An infinite trigonal-prismatic (1H) layer of ZnCl₂, with a cell of 6.7 bohr and model ions

The sheet has two axes of 6.7 bohr at 120°, and each cell holds Zn at (0, 0, 0) and Cl at (1/3, 2/3, 2.85), (1/3, 2/3, −2.85), given as two fractions of those axes and a height z in bohr. The atoms are clamped model ions, with Z = 2, r_c = 0.9 for Zn, and Z = 7, r_c = 0.74 for Cl. They repel as point charges, and attract an electron by −Z[erf(2r/r_c + 2) + erf(2r/r_c − 2)]/2r. Electrons, N = 16 per cell, move in all of three-dimensional space with kinetic energy p²/2 and repulsion 1/r (atomic units). Bound the ground-state energy per cell, e, in the limit of large periodic supercells.

Bounds are rounded outwards (lower ones down, upper ones up). Gaps and percentages come from the printed numbers.

From below. Replace the repulsion by erf(r/s)/r with s = 1.3, which is smaller and has a positive Fourier transform. Its energy then lies above its tangent at any reference charge (Onsager). Neutralize each ion by Gaussian clouds ∝ exp(−r²/w²), with the charges Zn 1 (w = 2.7) + 1 (w = 2.8); Cl 3.9 (w = 1.6) + 3.1 (w = 1.5). The electrons become independent, and a cloud of charge q adds q erf(r/√(w² + s²))/r to its ion's potential, which makes it short-ranged:

r | 0.4 | 0.8 | 2 | 4
Zn | 0.45 | −0.22 | −0.35 | −0.031
Cl | 2.2 | −1.5 | −0.57 | −0.0093

The constants per cell are −N/(s√π) = −6.944 for the electrons' self-energy, −22.187 for the clouds', and 0.885 from the leftover repulsions Σqq′ erfc(d/√(w² + w′² + s²))/d between sites at distance d. They come from these pairs, at unrounded d:

pair | d | number per cell | energy
Zn–Cl | 4.805 | 6 | 0.818
Cl–Cl | 5.700 | 1 | 0.014
Zn–Zn | 6.700 | 3 | 0.037
Cl–Cl | 6.700 | 6 | 0.009
Zn–Cl | 8.245 | 6 | 0.007
others | – | – | 0.0003

Neumann walls can only lower the levels, so cut space at a centred slab of thickness 15. Outside it the potential exceeds −0.0020, so nothing there lies below the Fermi level, −0.159. Each screened ion's potential is negative from the walls on, so adding its mirror images lowers the potential inside and makes it periodic. Those bands are certified with 2726 cosine and plane waves, where a Schur complement for the others costs 0.0092, and on 64 k-points, where concavity in k costs 0.049. With both allowances they sum to at least −5.863, and the occupied ones, with all but the farthest waves' part of that complement, are:

band | parity | near k = 0 | sampled range | electrons | energy
1 | even in z | −0.800 | −0.800 to −0.785 | 2 | −1.579
2 | odd in z | −0.782 | −0.782 to −0.770 | 2 | −1.547
3 | even in z | −0.309 | −0.311 to −0.297 | 2 | −0.603
4 | even in z | −0.179 | −0.261 to −0.179 | 2 | −0.496
5 | odd in z | −0.187 | −0.255 to −0.184 | 2 | −0.460
6 | even in z | −0.179 | −0.248 to −0.179 | 2 | −0.421
7 | odd in z | −0.159 | −0.214 to −0.159 | 2 | −0.373
8 | odd in z | −0.159 | −0.171 to −0.159 | 2 | −0.333
The energies total −5.812. Concavity, the farthest waves and rounding take off another 0.051.

From above. Take Bloch orbitals that vanish on the walls (2599 waves, periodic parts frozen around each of 25 k-points). Confining the electric field to the slab can only raise its energy (Thomson), which bounds the electrostatics by an Ewald sum over mirror images, whose cores only repel. The freezing damps exchange at separation r by no more than a factor 1 − (r/15)², and what lies beyond is negative and dropped.

trial state | kinetic | ions and Hartree ≤ | exchange ≤ | e ≤ | time
unpolarized | 9.908 | −33.419 | −5.311 | −28.82 | 42 s

The lower bound depends on the clouds as follows, each with its own s. The sums list the three constants in the order above, and gaps are relative to the trial state's exchange energy.

clouds | s | constants + bands | e ≥ | gap to −28.82, over 5.311 | time
points (w = 0) | 2.1 | −4.299 − 27.403 + 0.023 − 6.077 | −37.76 | 168% | 14 s
Zn 2 (w = 2.7); Cl 7 (w = 1.5) | 1.3 | −6.944 − 22.783 + 0.800 − 5.198 | −34.13 | 100% | 13 s
Zn 1 (w = 2.7) + 1 (w = 2.8); Cl 3.9 (w = 1.6) + 3.1 (w = 1.5) | 1.3 | −6.944 − 22.187 + 0.885 − 5.863 | −34.11 | 100% | 15 s

At fixed clouds, s trades two losses, measured here in the best trial state: the dropped repulsion erfc(r/s)/r, mirror images included, and the energy of the density's fluctuations about its mean.

s | dropped repulsion | fluctuations | constants + bands | e ≥
0.59 | 0.440 | 10.4 | −15.300 − 24.852 + 0.641 − 1.633 | −41.15
0.91 | 1.05 | 5.40 | −9.920 − 23.791 + 0.724 − 2.720 | −35.71
1.3 | 2.11 | 2.94 | −6.944 − 22.187 + 0.885 − 5.863 | −34.11
1.6 | 3.13 | 2.00 | −5.642 − 20.861 + 1.066 − 9.001 | −34.44
2 | 4.66 | 1.30 | −4.514 − 19.111 + 1.407 − 13.545 | −35.77

The walls can also be moved in. The spreads are the electrons' uncertified rms z.

slab | potential outside ≥ | e ≥ (Neumann) | spread | e ≤ (Dirichlet) | spread
11 | −0.18 | −34.40 | some at the floor | −28.45 | 2.84
13 | −0.022 | −34.15 | 2.97 | −28.77 | 2.91
15 | −0.0020 | −34.11 | 2.95 | −28.82 | 2.94

So −34.11 ≤ e ≤ −28.82, a gap of 0.331 per electron. Per cell it is 100% of the trial exchange energy and 18% of the upper bound's size. Narrowing the slab to 11 costs 0.29 below and 0.37 above, and there the proved floor outside, which is not sharp, limits the Fermi level. At s = 1.3 the two losses make up 39.9% and 55.6% of the gap, and the band sum's allowances 1.1%, which leaves 3.4% for the rest.